Bound states of a waveguide junction with three leads

· · · · A · ·
← B · C D E ·
· F G H I J K
L M N · O · ·
· P Q · R S ·
← T · · · ↓ ·

A to T are unit squares. Each arrow continues its row or column to infinity. With hard walls, bound the eigenvalues λₙ of −∇² below the continuum.

Bounds are rounded outwards (lower ones down, upper ones up). Gaps and binding energies come from the printed numbers.

The leads are 1 wide, so the continuum's edge is π² = 9.869604. Cutting off the leads and separating these pieces, with Neumann conditions on all sides that aren't entirely wall, can only lower any level that lies below the edge:

piece | size | hard on | levels/π²
A | 1×1 | left, right, top | too high: 1 + (1/2)² = 5/4
BFMPT | 1×5 | bottom, top | 0 + (1/5)² = 1/25; 0 + (2/5)² = 4/25; 0 + (3/5)² = 9/25; 0 + (4/5)² = 16/25; too high: 0 + 1 = 1
CH, EJ | 1×2 | bottom, top | 0 + (1/2)² = 1/4; too high: 0 + 1 = 1
DI | 1×2 | no side | 0 + 0 = 0; 0 + (1/2)² = 1/4; too high: 0 + 1 = 1
GNQ | 1×3 | bottom, top | 0 + (1/3)² = 1/9; 0 + (2/3)² = 4/9; too high: 0 + 1 = 1
K | 1×1 | right, bottom, top | too high: (1/2)² + 1 = 5/4
L | 1×1 | left, bottom, top | too high: (1/2)² + 1 = 5/4
O | 1×1 | left, right | too high: 1 + 0 = 1
RS | 2×1 | left, right | (1/2)² + 0 = 1/4; too high: 1 + 0 = 1

With eleven values below 1, at most eleven levels lie there. Hard walls around CDEHIJ (3×2, with 13/36 and 25/36) and FGMNPQ (2×3, with 13/36 and 25/36) prove at least four.

Cut each lead off. A hard wall at the cut raises the levels. A Robin wall with the coefficient κ = √(t − ε), where t is that lead's threshold, can only lower any level that lies below the energy ε. With ε at the edge, finite elements (Lehmann–Goerisch from below, Ritz from above) bracket the count:

lead kept, in widths | Robin levels ≥ | hard levels ≤ | count | time
0 | 2.926, 3.097, 5.774, 6.253, 7.657, 7.950, 8.068, 8.555, 8.993, 9.928 | 2.929, 3.113, 5.904, 6.325, 8.000, 8.737, 9.469, 9.951 | 7 to 9 | 1.1 s
1/2 | 2.927, 3.105, 5.852, 6.289, 7.956, 8.392, 8.577, 8.733, 9.298, 9.934 | 2.928, 3.107, 5.866, 6.299, 7.983, 8.675, 8.913, 9.170, 9.881 | 8 to 9 | 1.1 s
3/2 | 2.927, 3.105, 5.858, 6.293, 7.971, 8.534, 8.731, 8.816, 9.450, 9.928 | 2.928, 3.107, 5.860, 6.294, 7.974, 8.568, 8.762, 8.876, 9.627, 10.02 | 9 | 1.4 s

Putting ε at each level gives the lower bounds below, and trial tails that decay at the rate κ give the upper ones. Binding is the edge minus the upper bound.

n | κ | lower | upper | binding/edge | gap/binding
1 | 2.634 | 2.92769 | 2.92772 | 70.3% | 0.00043%
2 | 2.6 | 3.10593 | 3.10596 | 68.5% | 0.00044%
3 | 2.002 | 5.85863 | 5.85893 | 40.6% | 0.0075%
4 | 1.89 | 6.29373 | 6.29380 | 36.2% | 0.0020%
5 | 1.377 | 7.97266 | 7.97277 | 19.2% | 0.0058%
6 | 1.147 | 8.55137 | 8.55153 | 13.4% | 0.012%
7 | 1.059 | 8.74742 | 8.74757 | 11.4% | 0.013%
8 | 1.012 | 8.84312 | 8.84331 | 10.4% | 0.019%
9 | 0.5908 | 9.52013 | 9.52035 | 3.54% | 0.063%

So exactly nine levels lie below the edge. The maps give the trial probabilities in percent (uncertified), with the sign of ψ, or ± where both signs matter.

n = 1, with under 1% in the leads:
 ·  ·  ·  ·  1  ·  ·
 · <1  ·  8 28  8  ·
 ·  1  1 10 28  9 <1
<1  2  2  ·  1  ·  ·
 ·  1 <1  · <1 <1  ·
 · <1  ·  ·  ·  ·  ·

n = 2, with under 1% in the leads:
  ·   ·   ·   ·  <1   ·   ·
  ·  <1   ·  −1  −3  −1   ·
  · +10  +9  <1  −3  −1  <1
 +1 +31 +23   ·  <1   ·   ·
  · +10  +7   ·  <1  <1   ·
  ·  <1   ·   ·   ·   ·   ·

n = 3, with under 1% in the leads:
  ·   ·   ·   ·  <1   ·   ·
  ·  +1   ·  +4  ±2  −4   ·
  · +13 +18  +9  ±2  −5  <1
 <1  ±6  ±5   ·  <1   ·   ·
  · −18 −11   ·  <1  <1   ·
  ·  −2   ·   ·   ·   ·   ·

n = 4, with under 1% in the leads:
  ·   ·   ·   ·  <1   ·   ·
  ·  +1   · −13  ±6 +13   ·
  ·  +8  +3 −15  ±6 +18  +1
 <1  ±2  ±2   ·  <1   ·   ·
  ·  −7  −4   ·  <1  <1   ·
  ·  −1   ·   ·   ·   ·   ·

n = 5, with 1% in the leads:
  ·   ·   ·   ·  +6   ·   ·
  ·  <1   ·  +4 +31  +4   ·
  ·  +1  −1  −5 −23  −6  <1
 <1  +1  <1   · −10   ·   ·
  ·  <1  <1   ·  −4  −3   ·
  ·  <1   ·   ·   ·   ·   ·

n = 6, with 10% in the leads:
  ·   ·   ·   ·  +1   ·   ·
  ·  +1   ·  <1  +3  ±1   ·
  ·  +2  −5  −3  <1  −3  <1
 +2  +6  −3   ·  +6   ·   ·
  ·  <1  −1   · +26 +27   ·
  ·  <1   ·   ·   ·   ·   ·

n = 7, with 8% in the leads:
  ·   ·   ·   ·  <1   ·   ·
  ·  −9   ·  <1  +2  +2   ·
  ·  −9  +9  ±2  −5  <1  <1
 −4 −12 +14   ·  ±1   ·   ·
  ·  −3  +3   ·  +6  +9   ·
  ·  −2   ·   ·   ·   ·   ·

n = 8, with 15% in the leads:
  ·   ·   ·   ·  <1   ·   ·
  · +12   ·  <1  <1  +1   ·
  ·  +8  +5  ±1  −1  <1  <1
 −3 −14  −1   ·  <1   ·   ·
  · +13  +3   ·  +1  +1   ·
  · +21   ·   ·   ·   ·   ·

n = 9, with 34% in the leads (rounding makes the sum 99%):
  ·   ·   ·   ·  <1   ·   ·
  · +18   ·  <1  <1  <1   ·
  ·  ±3  −1  −1  +1  −1  <1
 −2  −6  +5   ·  <1   ·   ·
  ·  ±3  +8   ·  <1  <1   ·
  · −16   ·   ·   ·   ·   ·